Width of the first band of the optical superlattice −3 cos 4x + 5 cos 6x

An atom on the infinite line has H = −d²/dx² + V with V = −3 cos 4x + 5 cos 6x, of period π, in recoil units. Bound the width of band 1, counting the lowest as 1.

Bounds are rounded outwards (lower ones down, upper ones up). Percentages, and bounds on the width for this V, come from the printed numbers.

V is even, so by Floquet theory gap n lies between the levels aₙ and bₙ that grow out of cos nx and sin nx. Band 1 runs from a₀ to min(a₁, b₁), and bounding all three as below shows that these are a₀ and b₁. Adding the amplitudes gives V ≥ v = −8.

a₀ is the lowest level among 1, cos 2x, cos 4x, …, where
V × 1 = −3 cos 4x + 5 cos 6x
V cos 2x = −1.5 cos 2x + 2.5 cos 4x − 1.5 cos 6x + 2.5 cos 8x
V cos 4x = −1.5 + 2.5 cos 2x − 1.5 cos 8x + 2.5 cos 10x
V cos 6x = 2.5 − 1.5 cos 2x − 1.5 cos 10x + 2.5 cos 12x
Twice the mean of f(H − E)g, for f and g up to cos 6x, is the matrix

  [−2E, 0, −3, 5]
  [0, 2.5 − E, 2.5, −1.5]
  [−3, 2.5, 16 − E, 0]
  [5, −1.5, 0, 36 − E]

At E = −0.688 its pivots in Gaussian elimination (exact in sign) are 1.38, 3.19, 8.19 and −0.00339. As one is negative, min–max gives a₀ < −0.688. On the omitted waves H − E ≥ q² + v − E, where q ≥ 8 is the wave number. So the Schur complement is at least the matrix minus Σ uuᵀ/(q² + v − E), with u each wave's column of couplings. For the lower bound take E = −0.699:

omitted | u | denominator
cos 8x | (0, 2.5, −1.5, 0) | 64 − 8 + 0.699 = 56.699
cos 10x | (0, 0, 2.5, −1.5) | 100 − 8 + 0.699 = 92.699
cos 12x | (0, 0, 0, 2.5) | 144 − 8 + 0.699 = 136.699

The entries that change are
(2, 2): 3.199 − 6.25/56.699 ≈ 3.08877
(2, 3): 2.5 + 3.75/56.699 ≈ 2.56614
(3, 3): 16.699 − 2.25/56.699 − 6.25/92.699 ≈ 16.59189
(3, 4): 0 + 3.75/92.699 ≈ 0.04045
(4, 4): 36.699 − 2.25/92.699 − 6.25/136.699 ≈ 36.62901

The pivots become 1.40, 3.09, 8.02 and 0.0190. As none is negative, a₀ ≥ −0.699.

b₁ is the lowest level among sin x, sin 3x, sin 5x, …, where
V sin x = 1.5 sin 3x − 4 sin 5x + 2.5 sin 7x
V sin 3x = 1.5 sin x − 2.5 sin 3x − 1.5 sin 7x + 2.5 sin 9x
V sin 5x = −4 sin x − 1.5 sin 9x + 2.5 sin 11x
V sin 7x = 2.5 sin x − 1.5 sin 3x − 1.5 sin 11x + 2.5 sin 13x
Up to sin 7x the matrix is

  [1 − E, 1.5, −4, 2.5]
  [1.5, 6.5 − E, 0, −1.5]
  [−4, 0, 25 − E, 0]
  [2.5, −1.5, 0, 49 − E]

At E = −0.14 its pivots are 1.14, 4.67, 5.17 and −0.128. As one is negative, b₁ < −0.14. For the lower bound take E = −0.152:

omitted | u | denominator
sin 9x | (0, 2.5, −1.5, 0) | 81 − 8 + 0.152 = 73.152
sin 11x | (0, 0, 2.5, −1.5) | 121 − 8 + 0.152 = 113.152
sin 13x | (0, 0, 0, 2.5) | 169 − 8 + 0.152 = 161.152

The entries that change are
(2, 2): 6.652 − 6.25/73.152 ≈ 6.5666
(2, 3): 0 + 3.75/73.152 ≈ 0.0513
(3, 3): 25.152 − 2.25/73.152 − 6.25/113.152 ≈ 25.0660
(3, 4): 0 + 3.75/113.152 ≈ 0.0331
(4, 4): 49.152 − 2.25/113.152 − 6.25/161.152 ≈ 49.0933

The pivots become 1.15, 4.61, 5.18 and 0.202. As none is negative, b₁ ≥ −0.152.

So 0.536 ≤ b₁ − a₀ ≤ 0.559. With other numbers of waves in each sector:

waves | a₀ | b₁ | uncertainty/width | time
1 | [−4.1, 0.1] | [−1.2, 1.1] | 1188% | 2 ms
2 | [−1.2, 0.1] | [−0.5, 0.7] | 457% | 2 ms
3 | [−0.80, −0.31] | [−0.19, 0.02] | 128% | 2 ms
4 | [−0.699, −0.688] | [−0.152, −0.140] | 4.2% | 2 ms
5 | [−0.6980, −0.6944] | [−0.1506, −0.1484] | 1.1% | 2 ms
6 | [−0.69769, −0.69715] | [−0.15038, −0.15022] | 0.13% | 2 ms
7 | [−0.6976545, −0.6976474] | [−0.1503704, −0.1503654] | 0.0022% | 2 ms
8 | [−0.6976542, −0.6976530] | [−0.15037015, −0.15036969] | 0.00030% | 2 ms

The width therefore lies in [0.54728285, 0.54728451], about 55% of the free value 1 − 0. Against b₁ ≈ −0.150370, the upper bound from four waves, −0.140398, is 0.009972 too high and the lower one, −0.151362, is 0.000992 too low. Using the smallest denominator throughout would leave it 0.002199 too low. Aronszajn's projection of V − v on the same waves leaves it 0.000579 too low.

A band's Wannier function is centred on x = 0 if its two edges have the same parity, and on π/2 otherwise (Kohn, Zak). Certified with up to 24 waves, and rounded outwards:

band | bottom | top | centre
1 | a₀ ≥ −0.70 | b₁ ≤ −0.15 | π/2
2 | a₁ ≥ 0.64 | a₂ ≤ 1.98 | 0
3 | b₂ ≥ 4.78 | b₃ ≤ 6.75 | 0

Changing one amplitude:

amplitude of cos 6x | width of band 1
−5 | [0.547, 0.548]
0 | [0.914, 0.915]
2.5 | [0.720, 0.721]
5 | [0.547, 0.548]
10 | [0.283, 0.284]
15 | [0.129, 0.130]